Sharing out the kinetic energy in Li₂He₂H₃¹²⁺ as a piece of the square lattice

Nuclei 1–7, of charges 1, 3, 2, 1, 2, 3, 1, are fixed in the xy plane at (0,0), (1,0), (2,0), (2,1), (2,2), (3,2) and (4,2), in units of 0.5. An electron in ℝ³, at distances r₁, …, r₇ from them, has H = −½Δ − 1/r₁ − 3/r₂ − 2/r₃ − 1/r₄ − 2/r₅ − 3/r₆ − 1/r₇ in atomic units. How well do fragments of fewer than 7 nuclei bound its ground energy E from below?

Bounds are rounded outwards (lower ones down, upper ones up). Gaps, and the percentages of them closed, come from the printed bounds.

The point group C₂h makes the sites within {1,7}, {2,6} and {3,5} equivalent. The distances are
site | to 1 | to 2 | to 3 | to 4 | to 5 | to 6 | to 7
1 | 0 | 0.5 | 1 | 1.12 | 1.41 | 1.80 | 2.24
2 | 0.5 | 0 | 0.5 | 0.707 | 1.12 | 1.41 | 1.80
3 | 1 | 0.5 | 0 | 0.5 | 1 | 1.12 | 1.41
4 | 1.12 | 0.707 | 0.5 | 0 | 0.5 | 0.707 | 1.12

If H is an average of Hamiltonians with charges on fewer sites, E is at least the average of their ground energies, since H's ground state is a trial state for each of these fragments. If each fragment's weight is shared among its images under C₂h, it's enough to match the total charges 2 on {1,7}, 6 on {2,6}, 4 on {3,5} and 1 on {4}. Single atoms do best with charge 13 each and the weights 2/13, 6/13, 4/13 and 1/13, which gives E ≥ −84.5. For more sites, a search with linear programs picks weights, and charges in steps of 1. Beyond pairs it skips some sets of sites, favouring the most spread out. Pairs are certified in spheroidal coordinates, larger fragments by Birman–Schwinger.

With nearest-neighbour pairs:
−½Δ − 6/r₁ − 7/r₂ (sites 0.5 apart) ≥ −37.85, weight 1/3
−½Δ − 7/r₂ − 6/r₃ (sites 0.5 apart) ≥ −37.85, weight 11/21
−½Δ − 6/r₃ − 7/r₄ (sites 0.5 apart) ≥ −37.85, weight 1/7
The charges add up: (1/3)(6) = 2 on {1,7}; (1/3)(7) + (11/21)(7) = 6 on {2,6}; (11/21)(6) + (1/7)(6) = 4 on {3,5}; (1/7)(7) = 1 on {4}. So E ≥ −(1/3)(37.85) − (11/21)(37.85) − (1/7)(37.85) ≥ −37.85.

With all pairs:
−½Δ − 7/r₁ − 7/r₄ (sites 1.12 apart) ≥ −30.91, weight 1/7
−½Δ − 7/r₁ − 7/r₅ (sites 1.41 apart) ≥ −29.49, weight 1/7
−½Δ − 6/r₂ − 6/r₆ (sites 1.41 apart) ≥ −22.31, weight 1/2
−½Δ − 7/r₃ − 7/r₅ (sites 1 apart) ≥ −31.78, weight 3/14
The charges add up: (1/7)(7) + (1/7)(7) = 2 on {1,7}; (1/2)(12) = 6 on {2,6}; (1/7)(7) + (3/14)(14) = 4 on {3,5}; (1/7)(7) = 1 on {4}. So E ≥ −(1/7)(30.91) − (1/7)(29.49) − (1/2)(22.31) − (3/14)(31.78) ≥ −26.60.

With triples:
−½Δ − 4/r₁ − 4/r₃ − 4/r₅ (sites 1, 1.41, 1 apart) ≥ −16.70, weight 7/96
−½Δ − 5/r₁ − 5/r₃ − 5/r₅ ≥ −23.02, weight 1/6
−½Δ − 4/r₁ − 4/r₃ − 4/r₆ (sites 1, 1.80, 1.12 apart) ≥ −16.01, weight 7/32
−½Δ − 4/r₂ − 3/r₃ − 5/r₆ (sites 0.5, 1.41, 1.12 apart) ≥ −18.68, weight 7/24
−½Δ − 5/r₂ − 4/r₄ − 5/r₆ (sites 0.707, 1.41, 0.707 apart) ≥ −23.59, weight 1/4
The charges add up: (7/96)(4) + (1/6)(5) + (7/32)(4) = 2 on {1,7}; (7/32)(4) + (7/24)(9) + (1/4)(10) = 6 on {2,6}; (7/96)(8) + (1/6)(10) + (7/32)(4) + (7/24)(3) = 4 on {3,5}; (1/4)(4) = 1 on {4}. So E ≥ −(7/96)(16.70) − (1/6)(23.02) − (7/32)(16.01) − (7/24)(18.68) − (1/4)(23.59) ≥ −19.91.

With quadruples:
−½Δ − 3/r₁ − 3/r₂ − 3/r₄ − 4/r₆ (sites 0.5, 1.12, 1.80, 0.707, 1.41, 0.707 apart) ≥ −18.26, weight 1/3
−½Δ − 3/r₁ − 3/r₂ − 3/r₅ − 3/r₆ (sites 0.5, 1.41, 1.80, 1.12, 1.41, 0.5 apart) ≥ −15.98, weight 1/9
−½Δ − 4/r₁ − 4/r₃ − 4/r₅ − 4/r₇ (sites 1, 1.41, 2.24, 1, 1.41, 1 apart) ≥ −19.87, weight 1/12
−½Δ − 3/r₂ − 3/r₃ − 3/r₅ − 3/r₆ (sites 0.5, 1.12, 1.41, 1, 1.12, 0.5 apart) ≥ −17.33, weight 7/18
−½Δ − 4/r₂ − 4/r₃ − 4/r₅ − 4/r₆ ≥ −25.40, weight 1/12
The charges add up: (1/3)(3) + (1/9)(3) + (1/12)(8) = 2 on {1,7}; (1/3)(7) + (1/9)(6) + (7/18)(6) + (1/12)(8) = 6 on {2,6}; (1/9)(3) + (1/12)(8) + (7/18)(6) + (1/12)(8) = 4 on {3,5}; (1/3)(3) = 1 on {4}. So E ≥ −(1/3)(18.26) − (1/9)(15.98) − (1/12)(19.87) − (7/18)(17.33) − (1/12)(25.40) ≥ −18.38.

All 7 nuclei together, with 12 Sturmian shells each, give −17.493 ≤ E ≤ −17.444 in 2.1 s. Gaps are measured from −17.444.
fragments | site sets tried | lower | gap/(−E) | previous gap closed | added time
atoms | 4 | −84.5 | 384% | – | –
nearest-neighbour pairs | 3 | −37.85 | 117% | 70% | 0.3 s
all pairs | 12 | −26.60 | 52% | 55% | 1.5 s
triples | 11 | −19.91 | 14% | 73% | 27 s
quadruples | 10 | −18.38 | 5.4% | 62% | 28 s

By weight, the chosen pairs are 1.28 apart, against 1.05 over all 21 pairs. Searching again without one pair and its equivalents takes −26.60 to −27.11 for {1,4}, −27.04 for {2,6}, −26.72 for {3,5} and −26.60 for {1,5}. The pair bound lets each fragment choose its own state, with these uncertified moments:
state | ⟨−½Δ⟩ | ⟨1/r⟩ at 1,7 | ⟨1/r⟩ at 2,6 | ⟨1/r⟩ at 3,5 | ⟨1/r⟩ at 4
{1,4}, charges 7, 7 | 23.8 | 3.91 | – | – | 3.91
{1,5}, charges 7, 7 | 24.3 | 3.84 | – | 3.84 | –
{2,6}, charges 6, 6 | 17.6 | – | 3.33 | – | –
{3,5}, charges 7, 7 | 23.3 | – | – | 3.93 | –
all 7 | 4.9 | 1.01 | 1.81 | 1.85 | 2.15
On average they pay 20.7 of kinetic energy for 47.3 of attraction, where the real state pays 4.9 for 22.3.